Handy–Bessis bounds for the potential 0.5/r + 0.5r − 0.5r⁴ inside a hard wall at r = 6 (three dimensions, ℓ = 1)

A particle in three dimensions has H = p² + V(r) inside a hard wall at r = 6, with V = 0.5/r + 0.5r − 0.5r⁴ and ħ = 2m = 1. Its angular momentum is ℓ = 1. Bound the lowest level of this sector, E₀.

Bounds, including derived ones, are rounded outwards (lower ones down, upper ones up). Widths and widening factors come from the printed numbers.

The reduced radial function u obeys −u″ + Uu = Eu, with U = 2r⁻² + 0.5r⁻¹ + 0.5r − 0.5r⁴, and vanishes at the origin like r². The lowest state has no node, so μₜ = ∫rᵗ Gu dr, with G = r², are the moments of a positive measure. For a test function Gh, (H − E)Gh = GR with
  R = −h″ − 4r⁻¹h′ + (−0.5r⁴ + 0.5r + 0.5r⁻¹ − E)h.
At E = E₀, ∫GRu dr = −σh(6), where σ = r² |u′| at r = 6. Taking h = rᵗ gives
  −0.5μₜ₊₄ + 0.5μₜ₊₁ − Eμₜ + 0.5μₜ₋₁ − t(t + 3)μₜ₋₂ + σ·6ᵗ = 0
With μ₀ = 1, in terms of E, μ₁, μ₋₁, μ₂, μ₃ and μ₄,
  σ = E − 0.5μ₁ − 0.5μ₋₁ + 0.5μ₄
  μ₅ = 1 + 12E − 6μ₁ − 2Eμ₁ − 14μ₋₁ + μ₂ + 6μ₄
  μ₆ = −20 + 72E − 35μ₁ − 36μ₋₁ − 2Eμ₂ + μ₃ + 36μ₄
  μ₇ = 432E − 252μ₁ − 216μ₋₁ + μ₂ − 2Eμ₃ + 217μ₄

Their Hankel matrix must be positive, also when weighted by 6r⁻¹ − 1. For instance,
  μ₃μ₅ − μ₄² = μ₃ + 12Eμ₃ − 6μ₁μ₃ − 2Eμ₁μ₃ + μ₂μ₃ + 6μ₃μ₄ − 14μ₃μ₋₁ − μ₄² ≥ 0
Where that fails, some h has R > 0 and is not negative at a wall, which the integral above forbids at E₀. At E = −540,
  h = −r⁴ + 190r² − 1424r + 3000.02
  h′ = −4r³ + 380r − 1424
  h″ = −12r² + 380
  R = 0.5r⁸ − 95r⁶ + 711.5r⁵ − 2040.01r⁴ + 94.5r³ + 101916r² − 767364.99r + 1617398.8 + 7196.01r⁻¹
R is positive for 0 < r < 6, with minimum 1.0 at r ≈ 5.87. As h > 0 too, the local energy E + R/h exceeds E, and E₀ > −540 (Barta).
At E = −490,
  h = −r⁶ + 25r⁵ − 226r⁴ + 736.5r³ + 998.7r² − 11606.03r + 19750.981
  h′ = −6r⁵ + 125r⁴ − 904r³ + 2209.5r² + 1997.4r − 11606.03
  h″ = −30r⁴ + 500r³ − 2712r² + 4419r + 1997.4
  R = 0.5r¹⁰ − 12.5r⁹ + 113r⁸ − 368.75r⁷ − 976.85r⁶ + 17939.515r⁵ − 120180.7405r⁴ + 360271.35r³ + 490256.235r² − 5689836.8595r + 9662190.675 + 56299.6105r⁻¹
R is positive for 0 < r < 6, with minimum 0.0098 at r ≈ 5.65. Here h(6) = 0.001, and h changes sign at r ≈ 5.53 and just inside the wall. Kept only where h < 0, so that hR < 0, the test function is a trial state of energy below E, so E₀ < −490.
At E = −515,
  h = −r⁸ + 35r⁷ − 500r⁶ + 3587r⁵ − 11521.6r⁴ − 6954.9r³ + 176941.375r² − 524496.657r + 528686.44205
  h′ = −8r⁷ + 245r⁶ − 3000r⁵ + 17935r⁴ − 46086.4r³ − 20864.7r² + 353882.75r − 524496.657
  h″ = −56r⁶ + 1470r⁵ − 15000r⁴ + 71740r³ − 138259.2r² − 41729.4r + 353882.75
  R = 0.5r¹² − 17.5r¹¹ + 250r¹⁰ − 1794r⁹ + 5263.3r⁸ + 21251.95r⁷ − 344071.6875r⁶ + 2101092.5285r⁵ − 6172651.171025r⁴ − 3642543.6125r³ + 91181687.1465r² − 269637776.246475r + 270241855.57725 + 2362329.849025r⁻¹
R is positive for 0 < r < 6, with minimum 0.0054 at r ≈ 5.92. Here h(6) = 0.00005, and h changes sign at r ≈ 5.37 and just inside the wall, so E₀ < −515.
The table has the best bounds found as more moments are used, each with an exactly checked h. Diagonalization guides the search for E. The interval's width is relative to the first excitation energy in this sector, E₁ − E₀ ≈ 88.3.

moments up to | matrix size | E₀ | width | seconds
r⁴ | 3 | ≥ −646 | — | 0.02
r⁶ | 4 | ≥ −607 | — | 0.04
r⁸ | 5 | [−532, −90] | 5.0 | 0.09
r¹⁰ | 6 | [−520.2, −496] | 0.27 | 0.07
r¹² | 7 | [−519.2, −515.6] | 0.041 | 0.07
r¹⁴ | 8 | [−517.6, −516.76] | 0.0095 | 0.09
r¹⁶ | 9 | [−516.969, −516.84] | 0.0015 | 0.1
r²⁰ | 11 | [−516.9236, −516.9203] | 3.7×10⁻⁵ | 0.2
r²⁴ | 13 | [−516.921725, −516.921654] | 8.0×10⁻⁷ | 0.2
r²⁸ | 15 | [−516.921716, −516.921658] | 6.6×10⁻⁷ | 0.9
r³² | 17 | [−516.921704, −516.921675] | 3.3×10⁻⁷ | 1
r⁴⁰ | 21 | [−516.9216898, −516.9216864] | 3.9×10⁻⁸ | 2

With moments up to r¹²: leaving out the matrix weighted by 6r⁻¹ − 1 widens the interval to [−531, −501], by a factor of 8.3.

Let E* be the lowest level for ℓ = 2. With test functions r³ h, and now μₜ = ∫rᵗ r³ u dr and σ = r³ |u′| at r = 6,
  R = −h″ − 6r⁻¹h′ + (−0.5r⁴ + 0.5r + 0.5r⁻¹ − E)h
  −0.5μₜ₊₄ + 0.5μₜ₊₁ − Eμₜ + 0.5μₜ₋₁ − t(t + 5)μₜ₋₂ + σ·6ᵗ = 0
  σ = E − 0.5μ₁ − 0.5μ₋₁ + 0.5μ₄
  μ₅ = 1 + 12E − 6μ₁ − 2Eμ₁ − 18μ₋₁ + μ₂ + 6μ₄
  μ₆ = −28 + 72E − 35μ₁ − 36μ₋₁ − 2Eμ₂ + μ₃ + 36μ₄
At E = −521,
  h = r⁶ − 33.8r⁵ + 475.8r⁴ − 3570.62r³ + 15066.37r² − 33892.7032r + 31756.81921
  h′ = 6r⁵ − 169r⁴ + 1903.2r³ − 10711.86r² + 30132.74r − 33892.7032
  h″ = 30r⁴ − 676r³ + 5709.6r² − 21423.72r + 30132.74
  R = −0.5r¹⁰ + 16.9r⁹ − 237.9r⁸ + 1785.81r⁷ − 7029.085r⁶ − 425.0484r⁵ + 230145.180395r⁴ − 1850831.935r³ + 7813718.3084r² − 17548991.892595r + 16317427.27681 + 219234.628805r⁻¹
R is positive for 0 < r < 6, with minimum 7.3×10⁻⁴ at r ≈ 5.86. Also h > 0, so E* > −521.
At E = −490,
  h = −r⁶ + 25r⁵ − 226r⁴ + 736.4r³ + 1000.4r² − 11615.65r + 19769.101
  h′ = −6r⁵ + 125r⁴ − 904r³ + 2209.2r² + 2000.8r − 11615.65
  h″ = −30r⁴ + 500r³ − 2712r² + 4418.4r + 2000.8
  R = 0.5r¹⁰ − 12.5r⁹ + 113r⁸ − 368.7r⁷ − 977.7r⁶ + 17944.325r⁵ − 120177.8505r⁴ + 359973.2r³ + 492892.375r² − 5698957.3495r + 9667046.065 + 79578.4505r⁻¹
R is positive for 0 < r < 6, with minimum 0.082 at r ≈ 5.65. Here h(6) = 0.001, and h changes sign at r ≈ 5.52 and just inside the wall, so E* < −490.
Moments up to r⁴⁰ put E* in [−516.8020405, −516.8020371], and E* − E₀ in [0.1196459, 0.1196527].